Frustrating spins 1/2 on a centred wheel with 12 spokes

All 13 sites have spin s = 1/2. H = Σ J Sᵢ·Sⱼ over 24 bonds:
J = 4 on 1–2, 1–12, 3–4, 4–5, 6–7, 7–8, 9–10, 10–11
J = 1 on 2–13, 3–13, 5–13, 6–13, 8–13, 9–13, 11–13, 12–13
J = x on 1–13, 2–3, 4–13, 5–6, 7–13, 8–9, 10–13, 11–12
As x rises from 0, bound the first point x* at which the ground state's total spin changes.

Bounds are rounded outwards (lower ones down, upper ones up), and the intercepts and slopes of the states' lines are rounded up. Percentages come from the printed bounds.

Write H = A + xB. For x ≤ 0, Lieb–Mattis applies to the sublattices {1,4,7,10,13} and {2,3,5,6,8,9,11,12}, of spins 5×1/2 = 5/2 and 8×1/2 = 4, so S = 3/2. Let E be the lowest energy with S = 3/2, and F that of the other 6 sectors. Certified diagonalization (0.2 s) gives, at x = 0:
S | multiplets | energy ≥ | slope ⟨B⟩ ≤
1/2 | 429 | −17.396 | 0.050
3/2 | 572 | −18.046 | 1.095
5/2 | 429 | −14.940 | 0.632
7/2 | 208 | −8.901 | 1.395
9/2 | 65 | −2.764 | 1.832
The 2 sectors left out have energy ≥ 3.499.

Split B into solvable pieces, with S(…) summing spins:
  S₁₃·S(1,4,7,10) ≥ −(1/2)×(2 + 1) = −1.5
  S₂·S₃ ≥ −(1/2)×(1/2 + 1) = −0.75; likewise S₅·S₆, S₈·S₉ and S₁₁·S₁₂
So B ≥ −1.5 − 4×0.75 = −4.5. By Weyl, F ≥ −17.396 − 4.5x while E's state at x = 0 gives E ≤ −18.045 + 1.095x, so x* ≥ 0.649/5.595 ≥ 0.115.

E and F are concave, so they lie above their chords and below their states' lines ⟨A⟩ + x⟨B⟩. The spin holds while one of E's lines is under F's chords, and has changed once one of F's lines is under E's chords. A coarse scan first finds the spin changed at x = 1, so start there.
x = 1: E ≥ −17.125 with line −17.835 + 0.711x, and F ≥ −17.576 (S = 1/2) with line −17.114 − 0.46x.
  −18.045 + 1.095x minus F's chord is −0.649 at 0 and 0.626 at 1, so x* ≥ 1×0.649/1.275 ≥ 0.50.
  −17.114 − 0.46x minus E's chord is 0.932 at 0 and −0.449 at 1, so x* ≤ 1×0.932/1.381 ≤ 0.68.
x = 0.6: E ≥ −17.447 with line −17.981 + 0.891x, and F ≥ −17.442 (S = 1/2) with line −17.31 − 0.218x.
  [0, 0.6] is safe: at worst, at 0.6, −17.446 < −17.442.
  −17.981 + 0.891x minus F's chord is −0.0044 at 0.6 and 0.486 at 1, so x* ≥ 0.6 + 0.4×0.0044/0.4904 ≥ 0.6035.
  −17.31 − 0.218x minus E's chord is 0.0062 at 0.6 and −0.403 at 1, so x* ≤ 0.6 + 0.4×0.0062/0.4092 ≤ 0.6061.
x = 0.607: E ≥ −17.4404 with line −17.9793 + 0.888x, and F ≥ −17.4431 (S = 1/2) with line −17.3083 − 0.2218x.
  −17.9793 + 0.888x minus F's chord is −0.0045 at 0.6 and 0.002816 at 0.607, so x* ≥ 0.6 + 0.007×0.0045/0.007316 ≥ 0.6043.
  −17.3083 − 0.2218x minus E's chord is 0.00562 at 0.6 and −0.0025326 at 0.607, so x* ≤ 0.6 + 0.007×0.00562/0.0081526 ≤ 0.6049.

So 0.6043 ≤ x* ≤ 0.6049. The width is 0.099% of the lower end, and Weyl's bound reached 19% of that end. To first order in x, S = 1/2 would cross at (−17.396 + 18.046)/(1.095 − 0.05) ≈ 0.622. Classical spins start to cant near 0.396. Further diagonalization finds a ground state with S = 1/2 at x = 0.607, 1, 1.5, 2, 3 and 5; S = 3/2 at x = 10.